Lowest level of a polyomino of 16 squares with free and hard walls

· A B C · ·
D E F G · ·
H I J K L M
· N O P · ·

In the union of these 16 unit squares, a particle has the energy ∫|∇ψ|² + ∮αψ², so that ∂ψ/∂n + αψ = 0 on the boundary. Here α = ∞ (hard, ψ = 0) along the bottom of NOP; and α = 0 (free, or Neumann) on every other wall. Bound the lowest eigenvalue λ, in the continuum. Which shared edges matter most to the lower bound?

Bounds are rounded outwards (lower ones down, upper ones up). Gaps and losses come from the printed bounds.

Along a straight run of squares, the energy per unit probability is at least the lowest level of an interval with the same length and end coefficients.

direction | runs | length | α at the ends | level ≥
along x | ABC, NOP | 3 | 0, 0 | 0
along x | DEFG | 4 | 0, 0 | 0
along x | HIJKLM | 6 | 0, 0 | 0
along y | AEIN, BFJO, CGKP | 4 | 0, ∞ | 0.1542
along y | DH | 2 | 0, 0 | 0
along y | L, M | 1 | 0, 0 | 0

No square's two runs are cheaper than D's, so slicing gives only λ ≥ 0.

From above, try a piecewise bilinear ψ with these corner values:

 · 16 16 16 16  ·  ·
14 15 15 15 15  ·  ·
13 13 12 12 12 13 14
12  9  7  7  9 13 14
 ·  0  0  0  0  ·  ·

Summed over A to P, ∫|∇ψ|² = (6 + 6 + 6 + 16 + 40 + 54 + 54 + 60 + 136 + 150 + 106 + 60 + 6 + 394 + 294 + 394)/6 = 297 and ∫ψ² = (8652 + 8652 + 8652 + 6814 + 6826 + 6588 + 6588 + 4998 + 3850 + 3324 + 3652 + 4998 + 6564 + 772 + 588 + 772)/36 = 13715/6. So λ ≤ 1782/13715 ≤ 0.1300.

Hersch's method gives each shared edge its own number p, and adds p∫ψ² over that edge to the energy on one side and −p∫ψ² on the other, which changes nothing in total. Each square then separates into intervals with these Robin coefficients at their ends (α at walls), and λ is at least the lowest square's level. The table gives each interval's two coefficients and its ground state, with rounded constants and coordinates measured within the square, and adds up the exact levels, each rounded down.

square | x ends: ground state | y ends: ground state | level ≥
A | (0, −0.002): cosh(0.0447x) | (0.126, 0): cos(0.348(1−y)) | −0.0021 + 0.1208 = 0.1187
B | (0.002, −0.001): cos(0.0316x − 0.063) | (0.123, 0): cos(0.344(1−y)) | 0.0009 + 0.1181 = 0.1190
C | (0.001, 0): cos(0.0316(1−x)) | (0.122, 0): cos(0.342(1−y)) | 0.0009 + 0.1171 = 0.1180
D | (0, −0.013): cosh(0.114x) | (0.138, 0): cos(0.363(1−y)) | −0.0131 + 0.1318 = 0.1187
E | (0.013, 0.025): cos(0.195x − 0.067) | (0.241, −0.126): cos(0.285y − 0.70) | 0.0378 + 0.0814 = 0.1192
F | (−0.025, −0.028): cosh(0.231x − 0.11) | (0.351, −0.123): cos(0.414y − 0.70) | −0.0533 + 0.1716 = 0.1183
G | (0.028, 0): cos(0.167(1−x)) | (0.247, −0.122): cos(0.302y − 0.69) | 0.0277 + 0.0910 = 0.1187
H | (0, 0.289): cos(0.513x) | (0, −0.138): cosh(0.380y) | 0.2631 − 0.1446 = 0.1185
I | (−0.289, 0.035): cosh(0.537(1−x) + 0.065) | (0.991, −0.241): sin(0.638y + 0.57) | −0.2881 + 0.4066 = 0.1185
J | (−0.035, −0.038): cosh(0.271x − 0.13) | (0.892, −0.351): sin(0.439y + 0.46) | −0.0735 + 0.1927 = 0.1192
K | (0.038, −0.284): cosh(0.528x + 0.072) | (0.992, −0.247): sin(0.631y + 0.57) | −0.2793 + 0.3983 = 0.1190
L | (0.284, −0.124): cos(0.344x − 0.69) | (0, 0): 1 | 0.1184
M | (0.124, 0): cos(0.345(1−x)) | (0, 0): 1 | 0.1190
N | (0, 0.097): cos(0.307x) | (∞, −0.991): sin(0.164y) | 0.0939 + 0.0269 = 0.1208
O | (−0.097, −0.098): cosh(0.445x − 0.22) | (∞, −0.892): sin(0.563y) | −0.1983 + 0.3170 = 0.1187
P | (0.098, 0): cos(0.308(1−x)) | (∞, −0.992): sin(0.155y) | 0.0948 + 0.0239 = 0.1187

Hence λ ≥ 0.1180, set by C. Subdividing tightens this. Each row below uses the optimal p on its grid for the lower bound, and Rayleigh–Ritz with piecewise biquadratic functions for the upper one. Graded parts grow as 1:3:5:… from both ends.

parts per side | numbers p | functions | lower | upper | gap/upper | time
1 | 22 | 78 | 0.1188 | 0.1246 | 4.7% | 7 ms
2 equal | 108 | 284 | 0.1217 | 0.1241 | 1.9% | 20 ms
4 graded | 472 | 1080 | 0.12308 | 0.12375 | 0.54% | 50 ms
8 graded | 1968 | 4208 | 0.12351 | 0.12370 | 0.15% | 0.2 s
16 graded | 8032 | 16608 | 0.123637 | 0.123683 | 0.037% | 0.9 s

The undivided squares give 0.1188 with optimal p. Here one edge at a time is held at p = 0, a plain Neumann cut, and the others are re-optimized.

edge | size of its best p | λ ≥ | loss
K–L | 0.28 | 0 | 0.1188
L–M | 0.12 | 0 | 0.1188
K–P | 0.99 | 0.0839 | 0.0349
I–N | 0.99 | 0.0849 | 0.0339
J–O | 0.89 | 0.1001 | 0.0187
H–I | 0.29 | 0.1069 | 0.0119
G–K | 0.25 | 0.1083 | 0.0105
F–J | 0.35 | 0.1084 | 0.0104
E–I | 0.24 | 0.1134 | 0.0054
A–E | 0.13 | 0.1147 | 0.0041
C–G | 0.12 | 0.1149 | 0.0039
D–H | 0.14 | 0.1152 | 0.0036
B–F | 0.12 | 0.1166 | 0.0022
F–G or E–F or I–J | 0.03 | 0.1187 | 0.0001

No other edge costs more than the last row. The largest p, 0.99 at K–P (tied with one other), isn't the most needed: its two squares hold 5.3% of the best trial state, and those of K–L hold 11%.